The head of the 2 ← 0 band of ¹⁰B¹⁴N⁻

For the ²Σ⁺ state of ¹⁰B¹⁴N⁻, with electron spin ignored, let ρ = r/(1.274 Å) > 0 be the scaled bond length and z = 1 − 1/ρ. At rotational quantum number J, in cm⁻¹,

H_J = 1.779(−d²/dρ² + J(J + 1)/ρ²) + V, V = 444100z² − 263000z³ − 616000z⁴ − 512000z⁵ + 5800000z⁶.

The constant B = 1.779 belongs to the reduced mass 5.8383 u. V was fitted to B3LYP/def2-TZVPPD energies from 1.08 to 1.60 Å (rms error 9 cm⁻¹ about its unrounded minimum) and made to keep a single well outside that range; the rounded numbers define H_J.

Its eigenvalues are E(v, J), v = 0, 1, …. The R branch has lines R(J) = E(2, J + 1) − E(0, J). Find a J at which they stop rising and turn back, and prove it. All claims are about this model, not about experiment.

Bounds, including derived ones, are rounded outwards (lower ones down, upper ones up). Widths come from the rounded bounds, not all of which are printed.

An uncertified grid solution has rotational constants B₀ = 1.77044 and B₂ = 1.73570. With m = J + 1 the lines are then near 3476.39 + 3.50614m − 0.03474m², highest at J ≈ 49.46. The centrifugal term −4Dm³, with D = 1.779²/444100 = 7.13×10⁻⁶, moves this to 46.7, and the grid's own lines peak at J = 46. A proof needs opposite signs for

R(46) − R(45) = E(2, 47) − E(2, 46) − E(0, 46) + E(0, 45),
R(47) − R(46) = E(2, 48) − E(2, 47) − E(0, 47) + E(0, 46).

Upper bounds alone decide neither. Sharp lower bounds up to v = 2 need a rough one on v = 3. Sturm's theorem gives V ≥ 340000z² on z < 1. This Kratzer potential has the exact levels 340000·(1 − g/n²), with g = 340000/1.779 = 191118.606 and n = v + ½ + √(g + (J + ½)²). Hence E(3, 45) ≥ 8937 (n = 443.032543), E(3, 46) ≥ 9093 (n = 443.137187), E(3, 47) ≥ 9252 (n = 443.244080) and E(3, 48) ≥ 9415 (n = 443.353221).

At J = 47, the 3 functions ρ^(491.8 + k) exp(−483ρ), k = 0, 1, 2, have Ritz values θ = 4843.19, 6555.59, 8241.69, rounded up. The residuals (H − θᵢ)φᵢ of the Ritz vectors have the Gram matrix

G ≈ [516.6, −115.7, 115.2; −115.7, 2066, −370.4; 115.2, −370.4, 4981].

The distances to 9252 are d = 4409, 2696, 1010. Lehmann's lower bounds are the eigenvalues of the matrix form of Temple's formula,

θᵢδᵢⱼ − Gᵢⱼ/√(dᵢdⱼ) ≈ [4843.07, 0.03, −0.05; 0.03, 6554.82, 0.22; −0.05, 0.22, 8236.75],

namely E(0, 47) ≥ 4843.07, E(1, 47) ≥ 6554.81 and E(2, 47) ≥ 8236.75.

The table's first two rows take their upper bounds from ρ^491.8 to ρ^493.8, times exp(−483ρ), and each later row adds one power at either end. Widths of enclosures are relative to 2B = 3.558, the spacing of lines near the band's origin. Bounds that are not printed are kept to 6 decimals. Lehmann's times leave out optimizing the Kratzer potential and the exponents.

lower bounds | width of E(0, 47) | width of E(2, 47) | R(46) − R(45) | R(47) − R(46) | time
Kratzer | 3180% | 13700% | [−599, 600] | [−599, 600] | 200 ms
Lehmann, 3 functions | 3.4% | 139% | [−6, 6] | [−6, 6] | 20 ms
Lehmann, 5 functions | 0.0012% | 134% | [−4.8, 4.9] | [−4.8, 4.8] | 20 ms
Lehmann, 7 functions | 2.8×10⁻⁵% | 0.078% | [0.0523, 0.0577] | [−0.0279, −0.0218] | 30 ms
Lehmann, 9 functions | 2.8×10⁻⁵% | 0.018% | [0.0544, 0.0558] | [−0.0255, −0.0240] | 30 ms
Lehmann, 11 functions | 2.8×10⁻⁵% | 5.6×10⁻⁵% | [0.055116, 0.055122] | [−0.024712, −0.024706] | 40 ms

Both signs are first decided with 7 functions. The last row gives

J | E(0, J) | E(2, J + 1) | R(J)
45 | [4519.511986, 4519.511987] | [8080.505328, 8080.505330] | [3560.993341, 3560.993344]
46 | [4679.621876, 4679.621877] | [8240.670337, 8240.670339] | [3561.048460, 3561.048463]
47 | [4843.088552, 4843.088553] | [8404.112304, 8404.112306] | [3561.023751, 3561.023754]

So the R branch of ¹⁰B¹⁴N⁻ turns back at J = 46, about 84.7 cm⁻¹ above the band's origin. The rigid estimate 49.46 is 3 lines too late, and the corrected one, 46.7, is 1 line too late.

Gaps and ratios use the printed bounds unless stated. Intermediate decimals and uncertified values are each rounded from full precision, but the formula for the lines and both estimates of J use the printed constants.